Band bottom of a base-centred orthorhombic array of dots and antidots with space group Cmmm

A particle in the infinite continuum has H = −∇²/(4π²) + V. The cell is spanned by perpendicular vectors of lengths 1, 1.25 and 1.5, with the extra translation (1/2, 1/2, 0). With centres in fractional coordinates, V = −5 in a ball of radius 0.24 centred at (0, 0, 0); V = 5 in balls of radius 0.12 centred at (1/4, 1/4, 1/4), (1/4, 1/4, 3/4), (1/4, 3/4, 1/4) and (1/4, 3/4, 3/4); and V = 0 elsewhere. Bound its least energy E₀.

Bounds are rounded outwards (lower ones down, upper ones up), and each term in a sum's upper bound is rounded up. Percentage widths come from the printed numbers.

The balls fill f = 2×(4π/3)×0.24³/1.875 ≈ 0.06177 and 8×(4π/3)×0.12³/1.875 ≈ 0.030883 of the cell. So ⟨V⟩ ≈ −0.1544, its variance is σ² ≈ 2.292, and −5 ≤ E₀ ≤ −0.15. Wave vectors are listed in the reciprocal basis, so exp(2πi G·r) is periodic for integers G = (h, j, l) with h + j even, and |G|² = h² + 0.64j² + (4/9)l². The ground state is periodic, and every wave but the constant has kinetic energy t = |G|² ≥ 4/9. Temple's bound fails, since 4/9 − 5 doesn't exceed ⟨V⟩. Capping all those t at 4/9 lowers H to 4/9 + V minus 4/9 times the projector on the constant. So E is a lower bound if 4/9 + V − E is positive, with harmonic mean at least 4/9. At E = −4.59 that mean is 1/(0.06177/(4/9 − 0.41) + 0.030883/(4/9 + 9.59) + 0.907347/(4/9 + 4.59)) ≈ 0.506.

The Fourier coefficients are V(G) = Σ V f F S, where F = 3(sin x − x cos x)/x³ at x = 2π|G| × radius, and S is the mean of exp(−2πi G·r) over the centres. Let w sum |V(G)|² over a set of equivalent G, so that by Parseval the w total σ². Off the constant, H ≥ t − 5, so by the Schur complement any E below −41/9 with Σ w/(t − 5 − E) ≤ ⟨V⟩ − E is a lower bound. Try E = −4.6, with F and w calculated from unrounded values:

G | count | t | x | F | S | w | w/(t − 0.4) ≤
(0, 0, 1) | 2 | 4/9 | 1.01, 0.50 | 0.903, 0.975 | 1, 0 | 0.155375 | 3.496
(1, 1, 0) | 4 | 1.64 | 1.93, 0.97 | 0.673, 0.910 | 1, 0 | 0.1730 | 0.140
(0, 0, 2) | 2 | 16/9 | 2.01, 1.01 | 0.650, 0.903 | 1, −1 | 0.2313 | 0.168
(1, 1, 1) | 8 | 469/225 | 2.18, 1.09 | 0.600, 0.886 | 1, 0 | 0.2743 | 0.163
(0, 2, 0) | 2 | 2.56 | 2.41, 1.21 | 0.527, 0.862 | 1, −1 | 0.1749 | 0.081
(0, 2, 1) | 4 | 676/225 | 2.61, 1.31 | 0.464, 0.839 | 1, 0 | 0.0821 | 0.032
(1, 1, 2) | 8 | 769/225 | 2.79, 1.39 | 0.410, 0.819 | 1, 0 | 0.1283 | 0.043
(2, 0, 0) | 2 | 4 | 3.02, 1.51 | 0.341, 0.790 | 1, −1 | 0.103 | 0.029
(0, 0, 3) | 2 | 4 | 3.02, 1.51 | 0.341, 0.790 | 1, 0 | 0.0222 | 0.007

The remaining 0.948, or 41% of σ², has t ≥ 976/225 and adds at most 0.241. The total, 4.400, is under ⟨V⟩ − E ≥ 4.445, so E₀ ≥ −4.6, which is worse than −4.59.

Now keep all waves below t = Λ, and write [g] for a function's matrix in them. Schur's bound subtracts ([V²] − [V]²)/(Λ − 5 − E) from [V]. Capping the kinetic energy at Λ replaces [V] by [1/(Λ + V − E)]⁻¹ − Λ + E, since a positive g is at least [1/g]⁻¹. Either way, E is a lower bound if t plus that matrix has no eigenvalue below E.

waves | Λ | Ritz (upper) | Schur | capped | width/(⟨V⟩ − E₀) | time
1 | 4/9 | −0.15 | −5.03 | −4.59 | 185% | 6 ms
17 | 2.56 | −1.46 | −4.45 | −3.21 | 73% | 9 ms
43 | 5.64 | −2.27 | −3.20 | −2.75 | 20% | 12 ms
157 | 11.4 | −2.523 | −2.653 | −2.624 | 4.2% | 67 ms
399 | 21.9 | −2.544 | −2.587 | −2.580 | 1.5% | 0.4 s
983 | 40.3 | −2.550 | −2.567 | −2.566 | 0.67% | 2.9 s

So −2.566 ≤ E₀ ≤ −2.550. The table's percentages take ⟨V⟩ − E₀ as 2.3956. From 157 waves on, the width falls about as Λ^−1.5. The Ritz state has kinetic energy 1.7, and 84% and 0.015% of its weight in the two sets of balls, which fill 6.2% and 3.1%.

Second-order perturbation theory has Σw/t ≈ 0.350 + 0.105 + 0.130 + 0.132 + 0.068 + 0.027 + 0.038 + 0.026 + 0.006, plus at most 0.219. Its energy, in [−1.26, −1.03], is provably too high.

At other strengths:

V scaled by | ⟨V⟩ | capped, one wave | E₀ from 399 waves
−1 | 0.15 | −4.58 | [−0.370, −0.324]
0.25 | −0.04 | −0.85 | [−0.145, −0.142]
1 | −0.15 | −4.59 | [−2.580, −2.544]
4 | −0.62 | −19.59 | [−16.86, −16.64]